Seven quantum particles joined as a network of 12 bonds: bounds from springs

Seven distinguishable particles of mass 1 move in the three-dimensional continuum at zero total momentum. They are bonded along 13, 15, 16, 24, 25, 26, 34, 35, 36, 45, 47, 56, and H = Σpᵢ²/2mᵢ + Σ_bonds v(r), with ħ = 1. Bound the ground-state energy E for v = ln r and v = r.

Bounds are rounded outwards (lower ones down, upper ones up), and the constants in their formulas in the safe direction. Percentages come from the printed numbers.

If the kinetic energy is at least Σap², with each p conjugate to its bond, then E is at least the sum of the lowest levels e(a) of ap² + v. The naive split divides each particle's 1/2m equally among its bonds. Any springs kr²/2 on the bonds give a split that wastes nothing: if their ground state has ⟨r²⟩ = (3/2)D on a bond, then a = kD²/2 and p = Σₗ⟨rₗ·r⟩pₗ/⟨r²⟩ (optimized Hall–Post). In the tables D, a and e are rounded down in turn, and sums count each bond of a row. For k = 1 the normal modes' z = ω² solve z⁶ − 24z⁵ + 230z⁴ − 1114z³ + 2825z² − 3442z + 1463 = 0, and are 0.857, 2.62, 3.91, 4.69, 5.81, 6.11, so Σω = ΣD ≈ 11.57.
bonds | naive a | D | a
13 | 1/6 + 1/8 = 7/24 | 0.959969 | 0.460770
15 | 1/6 + 1/10 = 4/15 | 0.934454 | 0.436602
16 | 1/6 + 1/8 = 7/24 | 0.960646 | 0.461420
24 | 1/6 + 1/8 = 7/24 | 0.994532 | 0.494546
25 | 1/6 + 1/10 = 4/15 | 0.932316 | 0.434606
26 | 1/6 + 1/8 = 7/24 | 0.984207 | 0.484331
34 | 1/8 + 1/8 = 1/4 | 0.957627 | 0.458524
35 | 1/8 + 1/10 = 9/40 | 0.864265 | 0.373476
36 | 1/8 + 1/8 = 1/4 | 0.910710 | 0.414696
45 | 1/8 + 1/10 = 9/40 | 0.905243 | 0.409732
47 | 1/8 + 1/2 = 5/8 | 1.302650 | 0.848448
56 | 1/10 + 1/8 = 9/40 | 0.863772 | 0.373051

For v = ln r, scaling gives e(a) ≥ 1.04433 + (ln a)/2. The best springs obey k ∝ 1/D, solved by iteration (0.06 s) and rounded.
bond | naive e | e at k = 1 | tuned k | D | a | e
13 | 0.4282 | 0.6569 | 0.88 | 1.01182 | 0.45046 | 0.6455
15 | 0.3834 | 0.6299 | 0.91 | 0.97761 | 0.43485 | 0.6279
16 | 0.4282 | 0.6576 | 0.88 | 1.01331 | 0.45179 | 0.6470
24 | 0.4282 | 0.6922 | 0.82 | 1.08432 | 0.48205 | 0.6794
25 | 0.3834 | 0.6276 | 0.9 | 0.98747 | 0.43879 | 0.6324
26 | 0.4282 | 0.6818 | 0.84 | 1.05341 | 0.46606 | 0.6626
34 | 0.3511 | 0.6544 | 0.87 | 1.02247 | 0.45476 | 0.6503
35 | 0.2985 | 0.5518 | 1 | 0.88820 | 0.39444 | 0.5791
36 | 0.3511 | 0.6042 | 0.94 | 0.94655 | 0.42109 | 0.6118
45 | 0.2985 | 0.5982 | 0.93 | 0.95877 | 0.42744 | 0.6193
47 | 0.8093 | 0.9621 | 0.49 | 1.81924 | 0.81086 | 0.9395
56 | 0.2985 | 0.5513 | 1 | 0.88978 | 0.39585 | 0.5809
Summing over bonds gives E ≥ 4.8866 (naive), 7.8680 (k = 1) and 7.8757 (tuned k). Parabolas α + 0.562 kr²/2 that touch v lie above it, so envelope theory gives Σα + (3/2)Σω ≤ −1.6348 + 16.0124 × √0.562, and E ≤ 10.3692. A Gaussian with variances sD has ⟨H⟩ ≤ 4.0031/s + 6 ln s + 4.5834, so E ≤ 8.1553 at s = 0.667. Write it as exp(−ρ²/4s). Any function of this hyperradius ρ sees at most −0.88958∇² + 12 ln ρ − 12.419 in 18 dimensions, the operator that reproduces those terms, so E ≤ 8.1003.
Thus 7.8757 ≤ E ≤ 8.1003. Relative to ⟨T⟩ = 6, the three splits fall short by 54%, 3.9% and 3.7%, and the envelope misses by 38%. Tuning the springs closes 3% of the gap left at k = 1.

For v = r, scaling gives e(a) ≥ 2.3381 a^(1/3). The best springs obey k ∝ 1/√D, solved by iteration (0.06 s) and rounded.
bond | naive e | e at k = 1 | tuned k | D | a | e
13 | 1.550 | 1.80588 | 0.94 | 0.984255 | 0.455316 | 1.79873
15 | 1.504 | 1.77374 | 0.96 | 0.953712 | 0.436591 | 1.77373
16 | 1.550 | 1.80673 | 0.94 | 0.985177 | 0.456169 | 1.79985
24 | 1.550 | 1.84897 | 0.92 | 1.031058 | 0.489017 | 1.84206
25 | 1.504 | 1.77103 | 0.96 | 0.954344 | 0.437170 | 1.77451
26 | 1.550 | 1.83615 | 0.93 | 1.012788 | 0.476968 | 1.82680
34 | 1.472 | 1.80295 | 0.94 | 0.985258 | 0.456244 | 1.79995
35 | 1.422 | 1.68377 | 1 | 0.875096 | 0.382896 | 1.69781
36 | 1.472 | 1.74357 | 0.97 | 0.927487 | 0.417212 | 1.74709
45 | 1.422 | 1.73658 | 0.97 | 0.927203 | 0.416957 | 1.74673
47 | 1.999 | 2.21345 | 0.77 | 1.473008 | 0.835354 | 2.20201
56 | 1.422 | 1.68313 | 1 | 0.875253 | 0.383033 | 1.69801
Summing over bonds gives E ≥ 18.417 (naive), 21.70595 (k = 1) and 21.70728 (tuned k). Parabolas α + 0.835 kr²/2 that touch v lie above it, so envelope theory gives Σα + (3/2)Σω ≤ 7.664 + 16.775 × √0.835, and E ≤ 22.993. A Gaussian with variances sD has ⟨H⟩ ≤ 4.1938/s + 19.091 √s, so E ≤ 21.770 at s = 0.578. Functions of its hyperradius see at most −0.93196∇² + 4.5627 ρ in 18 dimensions, so E ≤ 21.757.
Thus 21.70728 ≤ E ≤ 21.757. Relative to the best upper bound, the three splits fall short by 15%, 0.23% and 0.23%, and the envelope misses by 5.7%. Tuning the springs closes 3% of the gap left at k = 1.